Density-matrix bounds for singlet ozone (O₃) as its O–O bonds stretch, (12e, 9o)

The model geometry, chosen for the singlet, is C2v, with these bond lengths in Å: O1–O2, O2–O3 1.23. Angle: O1–O2–O3 119°. From there O1–O2 and O2–O3 are set to r = 1, 1.23, 1.5, 1.8 and 2.1 Å, the pieces moving rigidly. At each point H is the Coulomb Hamiltonian of 12 electrons in the 9 natural orbitals of a ¹A₁ CASSCF/cc-pVDZ solution, with 6 inner orbitals (4 a₁, 2 b₂) kept full. This finite model is defined by its integrals in double precision, and its lower bounds say nothing about the continuum.

Orbitals at 1.23 Å (C2v labels; main atomic weights):
1 (b₂): nonbonding; O1/O3 2p 93%
2 (a₁): nonbonding; O1/O3 2p 74%, O2 2s 20%
3 (b₁): π(O–O); O2 2p 67%, O1/O3 2p 31%
4 (a₁): σ(O–O); O2 2p 53%, O1/O3 2p 43%
5 (b₂): σ(O–O); O1/O3 2p 59%, O2 2p 39%
6 (a₂): nonbonding π; O1/O3 2p 100%
7 (b₁): π*(O–O); O1/O3 2p 67%, O2 2p 32%
8 (a₁): σ*(O–O); O1/O3 2p 50%, O2 2p 21%
9 (b₂): σ*(O–O); O2 2p 44%, O1/O3 2p 42%

E(r) is H's lowest singlet eigenvalue, in millihartree (mEh) from −224.266 hartree. The correlation energy will mean its depth below the restricted Hartree–Fock solution of H that is reached from Φ, the closed-shell determinant of these orbitals with most weight in that state. How do the lower bounds hold up along this path, and do MP2 or coupled cluster fall below them?

Energy bounds are rounded outwards (lower ones down, upper ones up), and MP2, CCSD and CCSD(T) energies towards E. The bounds' gaps, and the percentages that follow, come from the printed numbers.

⟨H⟩ is linear in the one- and two-electron density matrices (the moments), so its minimum under conditions that every state obeys is a lower bound, here certified in interval arithmetic. The minimizing moments are called the optimum. With annihilators a, occupations n = a†a and their total N, ⟨B†B⟩ ≥ 0 for any linear combination B of monomials aa (D), a†a† (Q) or a†a (G). For aaa (T1) or a†aa (T2), the three-electron terms cancel in ⟨B†B + BB†⟩ ≥ 0. The moments are spin-invariant, and obey the sum rules ⟨X(N − 12)⟩ = ⟨XS_z⟩ = 0 for X = 1 or a†a.

Full CI gives the trial state Ψ (¹A₁), which is numerically exact, so the gaps below are the lower bounds' own slack.
r | natural occupations | weight of Φ | correlation energy | E ≤
1 Å | 2.00 2.00 1.99 1.98 1.98 1.93 0.08 0.02 0.02 | 0.94 | 129 | 76.273
1.23 Å | 1.99 1.99 1.97 1.96 1.96 1.81 0.22 0.05 0.04 | 0.85 | 218 | −225.66
1.5 Å | 1.98 1.98 1.94 1.89 1.88 1.55 0.50 0.15 0.11 | 0.66 | 335 | −192.56
1.8 Å | 1.97 1.97 1.94 1.71 1.68 1.19 0.87 0.37 0.30 | 0.39 | 373 | −123.77
2.1 Å | 1.99 1.99 1.98 1.42 1.34 1.03 0.99 0.67 0.59 | 0.19 | 360 | −97.65

Lower bounds, with each gap as a share of the correlation energy:
r | DQ | DQG | DQG+T1 | DQG+T1+T2
1 Å | −391 (362%) | 64.67 (9.0%) | 68.25 (6.2%) | 75.885 (0.30%)
1.23 Å | −1256 (473%) | −247.8 (10%) | −242.49 (7.7%) | −227.79 (0.98%)
1.5 Å | −1835 (490%) | −230.9 (11%) | −225.1 (9.7%) | −199.79 (2.2%)
1.8 Å | −2109 (532%) | −169.7 (12%) | −166.6 (11%) | −135.50 (3.1%)
2.1 Å | −2168 (575%) | −133.6 (10%) | −131.5 (9.4%) | −111.13 (3.7%)
mean seconds | 0.2 | 0.3 | 0.6 | 5.2

Next is the DQG optimum, uncertified. An eigenvalue is the least value of a condition's mean square over B with coefficients of norm 1 (– if above −10⁻⁵). At 1.5 Å, 1.8 Å and 2.1 Å another singlet is so close that the optimum may resemble a mixture of states.
r | DQG gap | largest difference from Ψ's occupations | T1 eigenvalue | T2 eigenvalue | gap closed by T1
1 Å | 11.603 | 0.013 | −0.0025 | −0.0047 | 31%
1.23 Å | 22.14 | 0.035 | −0.0091 | −0.015 | 24%
1.5 Å | 38.34 | 0.037 | −0.023 | −0.040 | 15%
1.8 Å | 45.93 | 0.19 | −0.041 | −0.076 | 6.7%
2.1 Å | 35.95 | 0.34 | −0.084 | −0.13 | 5.8%

At 1.23 Å, Ψ has the leading weights |222222000⟩ 0.850, |222220200⟩ 0.075, |222211110⟩ 0.011 (digits are occupations of that point's natural orbitals, in order). The DQG optimum violates T2, for example on orbitals 3 [π(O–O)], 6 [nonbonding π], 7 [π*(O–O)] and 8 [σ*(O–O)]. Take B₁ = a†₃↓a₇↑a₃↑, B₂ = a†₆↓a₇↑a₆↑ and B₃ = a†₈↓a₈↑a₇↑ (braces are anticommutators).
rounded mean of | Ψ | DQG
{B₁†, B₁} = n₃↑(1−n₃↓)n₇↑ + (1−n₃↑)n₃↓(1−n₇↑) = n₃↓ − n₃↑n₃↓ + n₃↑n₇↑ − n₃↓n₇↑ | 0.0025 | 0.0050
{B₂†, B₂} = n₆↑(1−n₆↓)n₇↑ + (1−n₆↑)n₆↓(1−n₇↑) | 0.0028 | 0.0050
{B₃†, B₃} = n₇↑n₈↑(1−n₈↓) + (1−n₇↑)(1−n₈↑)n₈↓ | 0.0134 | 0.0046
{B₁†, B₂} = [n₇↑ + (1−n₇↑)]a†₃↑a†₆↓a₆↑a₃↓ = a†₃↑a†₆↓a₆↑a₃↓ | −0.0017 | −0.0054
{B₁†, B₃} = −[n₇↑ + (1−n₇↑)]a†₃↑a†₈↓a₈↑a₃↓ = −a†₃↑a†₈↓a₈↑a₃↓ | −0.0010 | −0.0025
{B₂†, B₃} = −[n₇↑ + (1−n₇↑)]a†₆↑a†₈↓a₈↑a₆↓ = −a†₆↑a†₈↓a₈↑a₆↓ | −0.0014 | −0.0054
For B = B₁ + B₂ + B₃, the last column gives ⟨B†B + BB†⟩ = 0.0050 + 0.0050 + 0.0046 − 2×0.0054 − 2×0.0025 − 2×0.0054 = −0.0120, against 0.0105 in Ψ. Alone, this 3×3 block gives E ≥ −247.6, closing 0.9% of the gap.

That optimum also violates T1, for example on orbitals 2 [nonbonding], 4, 5 [σ(O–O)] and 9 [σ*(O–O)]. Take B₁ = a₉↑a₅↑a₂↑ and B₂ = a₉↑a₅↑a₄↑.
rounded mean of | Ψ | DQG
{B₁†, B₁} = n₂↑n₅↑n₉↑ + (1−n₂↑)(1−n₅↑)(1−n₉↑) = 1 − n₂↑ − n₅↑ − n₉↑ + n₂↑n₅↑ + n₂↑n₉↑ + n₅↑n₉↑ | 0.0089 | 0.0057
{B₂†, B₂} = n₄↑n₅↑n₉↑ + (1−n₄↑)(1−n₅↑)(1−n₉↑) | 0.0037 | 0.0000
{B₁†, B₂} = [n₅↑n₉↑ − (1−n₅↑)(1−n₉↑)]a†₂↑a₄↑ = −(1 − n₅↑ − n₉↑)a†₂↑a₄↑ | −0.0028 | −0.0035
In the last column B₂ has a mean square of about zero, which by Cauchy–Schwarz leaves no room for such a cross term. For B = B₁ + 2B₂, ⟨B†B + BB†⟩ = 0.0057 + 4×0.0000 − 4×0.0035 = −0.0083, against 0.0125 in Ψ. Alone, this 2×2 block gains next to nothing.

At 1.8 Å, where the DQG gap is largest in mEh, Ψ has the leading weights |222222000⟩ 0.394, |222220200⟩ 0.247, |222112011⟩ 0.046. The DQG optimum violates T1, for example on orbitals 4, 5 [σ(O–O)] and 8, 9 [σ*(O–O)]. Take B₁ = a₉↓a₉↑a₅↑, B₂ = a₈↓a₈↑a₅↑, B₃ = a₉↑a₈↓a₄↑ and B₄ = a₉↓a₈↑a₄↑.
rounded mean of | Ψ | DQG
{B₁†, B₁} = n₅↑n₉↑n₉↓ + (1−n₅↑)(1−n₉↑)(1−n₉↓) = 1 − n₅↑ − n₉↑ − n₉↓ + n₅↑n₉↑ + n₅↑n₉↓ + n₉↑n₉↓ | 0.0930 | 0.1083
{B₂†, B₂} = n₅↑n₈↑n₈↓ + (1−n₅↑)(1−n₈↑)(1−n₈↓) | 0.0569 | 0.0613
{B₃†, B₃} = n₄↑n₈↓n₉↑ + (1−n₄↑)(1−n₈↓)(1−n₉↑) | 0.0646 | 0.0438
{B₄†, B₄} = n₄↑n₈↑n₉↓ + (1−n₄↑)(1−n₈↑)(1−n₉↓) | 0.0615 | 0.0380
{B₁†, B₂} = [n₅↑ + (1−n₅↑)]a†₉↑a†₉↓a₈↓a₈↑ = a†₉↑a†₉↓a₈↓a₈↑ | 0.0400 | 0.0162
{B₁†, B₃} = −[n₉↑ + (1−n₉↑)]a†₅↑a†₉↓a₈↓a₄↑ = −a†₅↑a†₉↓a₈↓a₄↑ | −0.0616 | −0.0518
{B₁†, B₄} = [n₉↓ + (1−n₉↓)]a†₅↑a†₉↑a₈↑a₄↑ = a†₅↑a†₉↑a₈↑a₄↑ | 0.0609 | 0.0593
{B₂†, B₃} = −[n₈↓ + (1−n₈↓)]a†₅↑a†₈↑a₉↑a₄↑ = −a†₅↑a†₈↑a₉↑a₄↑ | −0.0456 | −0.0372
{B₂†, B₄} = [n₈↑ + (1−n₈↑)]a†₅↑a†₈↓a₉↓a₄↑ = a†₅↑a†₈↓a₉↓a₄↑ | 0.0439 | 0.0252
{B₃†, B₄} = [n₄↑ + (1−n₄↑)]a†₈↓a†₉↑a₉↓a₈↑ = a†₈↓a†₉↑a₉↓a₈↑ | −0.0441 | −0.0238
For B = B₁ + B₂ + B₃ − B₄, the last column gives ⟨B†B + BB†⟩ = 0.1083 + 0.0613 + 0.0438 + 0.0380 + 2×0.0162 − 2×0.0518 − 2×0.0593 − 2×0.0372 − 2×0.0252 + 2×0.0238 = −0.0156, against 0.0202 in Ψ. Alone, this 4×4 block gains next to nothing.

That optimum also violates T2, for example on orbitals 4, 5 [σ(O–O)], 6 [nonbonding π], 7 [π*(O–O)] and 8 [σ*(O–O)]. Take B₁ = a†₅↓a₈↓a₆↑, B₂ = a†₄↓a₇↓a₅↑ and B₃ = a†₅↓a₇↓a₄↑, with {B₁†, B₂} = 0.
rounded mean of | Ψ | DQG
{B₁†, B₁} = (1−n₅↓)n₆↑n₈↓ + n₅↓(1−n₆↑)(1−n₈↓) = n₅↓ − n₅↓n₆↑ − n₅↓n₈↓ + n₆↑n₈↓ | 0.349 | 0.310
{B₂†, B₂} = (1−n₄↓)n₅↑n₇↓ + n₄↓(1−n₅↑)(1−n₇↓) | 0.092 | 0.082
{B₃†, B₃} = n₄↑(1−n₅↓)n₇↓ + (1−n₄↑)n₅↓(1−n₇↓) | 0.091 | 0.040
{B₁†, B₃} = [(1−n₅↓) + n₅↓]a†₆↑a†₈↓a₇↓a₄↑ = a†₆↑a†₈↓a₇↓a₄↑ | −0.078 | −0.088
{B₂†, B₃} = −[n₇↓ + (1−n₇↓)]a†₅↑a†₅↓a₄↓a₄↑ = −a†₅↑a†₅↓a₄↓a₄↑ | −0.046 | −0.050
For B = B₁ + 2B₂ + 3B₃, the last column gives ⟨B†B + BB†⟩ = 0.310 + 4×0.082 + 9×0.040 − 6×0.088 − 12×0.050 = −0.130, against 0.516 in Ψ. Alone, this 3×3 block gains next to nothing.

At 2.1 Å, Ψ has the leading weights |222222000⟩ 0.192, |222220200⟩ 0.178, |222112011⟩ 0.068. The DQG optimum violates T1, for example on orbitals 4, 5 [σ(O–O)] and 8, 9 [σ*(O–O)]. Take B₁ = a₈↓a₈↑a₄↑, B₂ = a₉↑a₈↓a₅↑ and B₃ = a₉↓a₉↑a₄↑.
rounded mean of | Ψ | DQG
{B₁†, B₁} = n₄↑n₈↑n₈↓ + (1−n₄↑)(1−n₈↑)(1−n₈↓) = 1 − n₄↑ − n₈↑ − n₈↓ + n₄↑n₈↑ + n₄↑n₈↓ + n₈↑n₈↓ | 0.181 | 0.117
{B₂†, B₂} = n₅↑n₈↓n₉↑ + (1−n₅↑)(1−n₈↓)(1−n₉↑) | 0.085 | 0.073
{B₃†, B₃} = n₄↑n₉↑n₉↓ + (1−n₄↑)(1−n₉↑)(1−n₉↓) | 0.081 | 0.044
{B₁†, B₂} = −[n₈↓ + (1−n₈↓)]a†₄↑a†₈↑a₉↑a₅↑ = −a†₄↑a†₈↑a₉↑a₅↑ | −0.079 | −0.077
{B₁†, B₃} = [n₄↑ + (1−n₄↑)]a†₈↑a†₈↓a₉↓a₉↑ = a†₈↑a†₈↓a₉↓a₉↑ | 0.026 | −0.051
{B₂†, B₃} = −[n₉↑ + (1−n₉↑)]a†₅↑a†₈↓a₉↓a₄↑ = −a†₅↑a†₈↓a₉↓a₄↑ | −0.061 | −0.038
For B = B₁ + B₂ + B₃, the last column gives ⟨B†B + BB†⟩ = 0.117 + 0.073 + 0.044 − 2×0.077 − 2×0.051 − 2×0.038 = −0.098, against 0.119 in Ψ. Alone, this 3×3 block, the better of two tried, gives E ≥ −133.2, closing 1.1% of the gap.

MP2, CCSD (iterated from the CISD amplitudes) and CCSD(T) are floating-point values for the same H, on the restricted Hartree–Fock solution that Φ relaxes to. A – means that the method was not run, the reference being too poor, or did not converge. A ? means that the printed bounds do not decide. Unmarked values lie above E.
r | HOMO–LUMO gap (hartree) | MP2 | CCSD | CCSD(T)
1 Å | 0.75 | 94.6 | 79.8 | 76.86
1.23 Å | 0.51 | −198.6 | −211.9 | −223.1
1.5 Å | 0.38 | −117.6 | −144.4 | −182.4
1.8 Å | 0.46 | 210.1 | −55.2 | −123.95 ?
2.1 Å | 0.51 | 251.4 | – | –
None of the values shown falls below a lower bound.

One point's lower bound and another's upper bound enclose E(2.1 Å) − E(1.23 Å), which the trial energies put at 128.01.
conditions | at least | at most | width over that
DQG | −133.6 − (−225.66) = 92.06 | −97.65 − (−247.8) = 150.15 | 45%
DQG+T1 | −131.5 − (−225.66) = 94.16 | −97.65 − (−242.49) = 144.84 | 40%
DQG+T1+T2 | −111.13 − (−225.66) = 114.53 | −97.65 − (−227.79) = 130.14 | 12%
DQG+T1 proves that 1.23 Å is the lowest of these points in this orbital space, whereas DQG cannot rule out 1.5 Å.